XY network of seven spins with a staggered mode

With Pauli matrices X, Y, Z, and no cut-off on the quanta, whose energy is the unit,
H = h + a†a + gV(a + a†), g = 0.3,
h = −0.5(X₁X₂ + Y₁Y₂ + X₂X₃ + Y₂Y₃ + X₂X₆ + Y₂Y₆ + X₃X₄ + Y₃Y₄ + X₃X₅ + Y₃Y₅ + X₃X₇ + Y₃Y₇ + X₄X₅ + Y₄Y₅ + X₅X₆ + Y₅Y₆),
V = X₁ − X₂ + X₃ − X₄ − X₅ + X₆ − X₇.
Enclose the lowest energy E.

Bounds are rounded outwards (lower ones down, upper ones up). Gaps come from the printed numbers.

h has the lowest level −4.882. With |A|² = A†A, dropping |a + gV|² leaves h − 0.09V² ≥ −5.274, where
V² = 7 − 2(X₁X₂ − X₁X₃ + X₁X₄ + X₁X₅ − X₁X₆ + X₁X₇ + X₂X₃ − X₂X₄ − X₂X₅ + X₂X₆ − X₂X₇ + X₃X₄ + X₃X₅ − X₃X₆ + X₃X₇ − X₄X₅ + X₄X₆ − X₄X₇ + X₅X₆ − X₅X₇ + X₆X₇).
The bound ignores the commutators
C = [h, V] = −i(Y₁Z₂ − Z₁Y₂ − Y₂Z₃ + Z₂Y₃ − Y₂Z₆ + Z₂Y₆ + Y₃Z₄ − Z₃Y₄ + Y₃Z₅ − Z₃Y₅ + Y₃Z₇ − Z₃Y₇ + Y₄Z₅ + Z₄Y₅ − Y₅Z₆ + Z₅Y₆),
D = [V, C] = 4(Y₁Y₂ + Z₁Z₂ + Y₂Y₃ + Z₂Z₃ + Y₂Y₆ + Z₂Z₆ + Y₃Y₄ + Z₃Z₄ + Y₃Y₅ + Z₃Z₅ + Y₃Y₇ + Z₃Z₇ + Y₄Y₅ − Z₄Z₅ + Y₅Y₆ + Z₅Z₆),
C†C = 16 − 2(X₁X₂ − Y₁Y₃ − Z₁Z₃ − Y₁Y₆ − Z₁Z₆ + X₂X₃ − Y₂Y₄ − Z₂Z₄ + X₂X₆ − Y₂Y₇ − Z₂Z₇ + X₃X₄ − Y₃Y₄ + Z₃Z₄ + X₃X₅ − Y₃Y₅ + Z₃Z₅ + X₃X₇ − X₄X₅ − Y₄Y₅ − Z₄Z₅ − Y₄Y₆ + Z₄Z₆ − Y₄Y₇ − Z₄Z₇ + X₅X₆ − Y₅Y₇ − Z₅Z₇) + 4(Y₂Y₅ + Z₂Z₅ + Y₃Y₆ + Z₃Z₆) + 2(Y₁Z₂Y₃Z₄ − Y₁Z₂Z₃Y₄ − Z₁Y₂Y₃Z₄ + Z₁Y₂Z₃Y₄ + Y₁Z₂Y₃Z₅ − Y₁Z₂Z₃Y₅ − Z₁Y₂Y₃Z₅ + Z₁Y₂Z₃Y₅ + Y₁Z₂Y₃Z₇ − Y₁Z₂Z₃Y₇ − Z₁Y₂Y₃Z₇ + Z₁Y₂Z₃Y₇ + Y₁Z₂Y₄Z₅ + Y₁Z₂Z₄Y₅ − Z₁Y₂Y₄Z₅ − Z₁Y₂Z₄Y₅ − Y₁Z₂Y₅Z₆ + Y₁Z₂Z₅Y₆ + Z₁Y₂Y₅Z₆ − Z₁Y₂Z₅Y₆ − Y₂Z₃Y₄Z₅ − Y₂Z₃Z₄Y₅ + Z₂Y₃Y₄Z₅ + Z₂Y₃Z₄Y₅ − Y₂Y₃Z₄Z₆ + Y₂Z₃Y₄Z₆ + Z₂Y₃Z₄Y₆ − Z₂Z₃Y₄Y₆ − Y₂Y₃Z₅Z₆ − Y₂Z₃Z₅Y₆ − Z₂Y₃Y₅Z₆ − Z₂Z₃Y₅Y₆ − Y₂Y₃Z₆Z₇ + Y₂Z₃Z₆Y₇ + Z₂Y₃Y₆Z₇ − Z₂Z₃Y₆Y₇ − Y₂Y₄Z₅Z₆ − Y₂Z₄Y₅Z₆ + Z₂Y₄Z₅Y₆ + Z₂Z₄Y₅Y₆ − Y₃Z₄Y₅Z₆ + Y₃Z₄Z₅Y₆ + Z₃Y₄Y₅Z₆ − Z₃Y₄Z₅Y₆ + Y₃Y₄Z₅Z₇ + Y₃Z₄Y₅Z₇ − Z₃Y₄Z₅Y₇ − Z₃Z₄Y₅Y₇ − Y₃Y₅Z₆Z₇ + Y₃Z₅Y₆Z₇ + Z₃Y₅Z₆Y₇ − Z₃Z₅Y₆Y₇) + 4(Y₂Z₃Y₅Z₆ + Z₂Y₃Z₅Y₆).

Eigenstates have ⟨[H, Va]⟩ = ⟨(C − V)a − gV²⟩ = 0. Adding cg times this and its adjoint turns the square into |a + g(1 − c)V − gcC|², and leaves h − g²[(1 + c²)V² − c(1 − c)D + c²C†C]. Its lowest level, a lower bound on E for any c, is at least −5.197 at c = 0.05, −5.148 at 0.1, −5.125 at 0.15, −5.126 at 0.2 and −5.151 at 0.25 (near the best of eleven values tried, 60 ms in all). For c = 0.15 the operator is
h − 0.092025V² + 0.011475D − 0.002025C†C.

The adiabatic bound works with the coordinate q = (a + a†)/2 instead. The zero-point energy of an oscillator of frequency κ gives a†a ≥ (1 − κ²)q² − (1 − κ)/2, and what is left can be minimized at each q. The lowest level of h + 0.6qV is concave in q, so it lies above its chords, and its slope is at most 4.2 in size. At q = 0, ±0.4, …, ±2.8 it is at least −4.882, −5.062, −5.461, −6.114, −6.814, −7.801, −8.925, −10.076. With κ = 0.4 the worst piece is −4.663 − 0.9975q + 0.84q² − 0.3, at q ≈ 0.594, so E ≥ −5.260. A finer and wider grid gives −5.240 at κ = 0.4, and a coherent state at q = 0.2 gives E ≤ −4.918.

Ritz gives −4.989 with 1 quantum, −5.016 with 2, −5.02947 with 4 and −5.0304199 with 8. From below, E ≥ x if every 128×128 pivot Fₙ = h + n − x − (n + 1)g²VFₙ₊₁⁻¹V is positive, where a completed square shows Fₙ ≥ n/2 for large n. With that and Ritz at 27 quanta, E is in [−5.0304222, −5.0304221] (0.5 s). Relative to the shift from h's level (≈ 0.148) the gaps are 165% (square), 64% (commutator) and 142% (adiabatic).

uncertified means | h | V² | D | C†C
lowest level at c = 0 | −4.67 | 6.75 | 20.52 | 29.25
at c = 0.15 | −4.72 | 6.00 | 17.76 | 27.26
Ritz state, with ⟨a†a⟩ ≈ 0.17 | −4.70 | 4.90 | 14.70 | 27.19

As g varies, with the lower bounds on the left:
g | square | commutator (c) | adiabatic (κ) | E | coherent state
0.075 | −4.899 | −4.892 (0.15) | −4.927 (0.95) | [−4.889, −4.888] | −4.883
0.15 | −4.951 | −4.925 (0.15) | −4.987 (0.88) | [−4.910, −4.909] | −4.887
0.225 | −5.059 | −4.990 (0.15) | −5.077 (0.7) | [−4.950, −4.949] | −4.897
0.3 | −5.274 | −5.125 (0.15) | −5.240 (0.4) | [−5.031, −5.030] | −4.918
0.45 | −7.411 | −7.313 (0.05) | −7.679 (0.05) | [−7.199, −7.198] | −7.177
0.6 | −14.823 | −14.793 (0.03) | −15.259 (0) | [−14.762, −14.761] | −14.754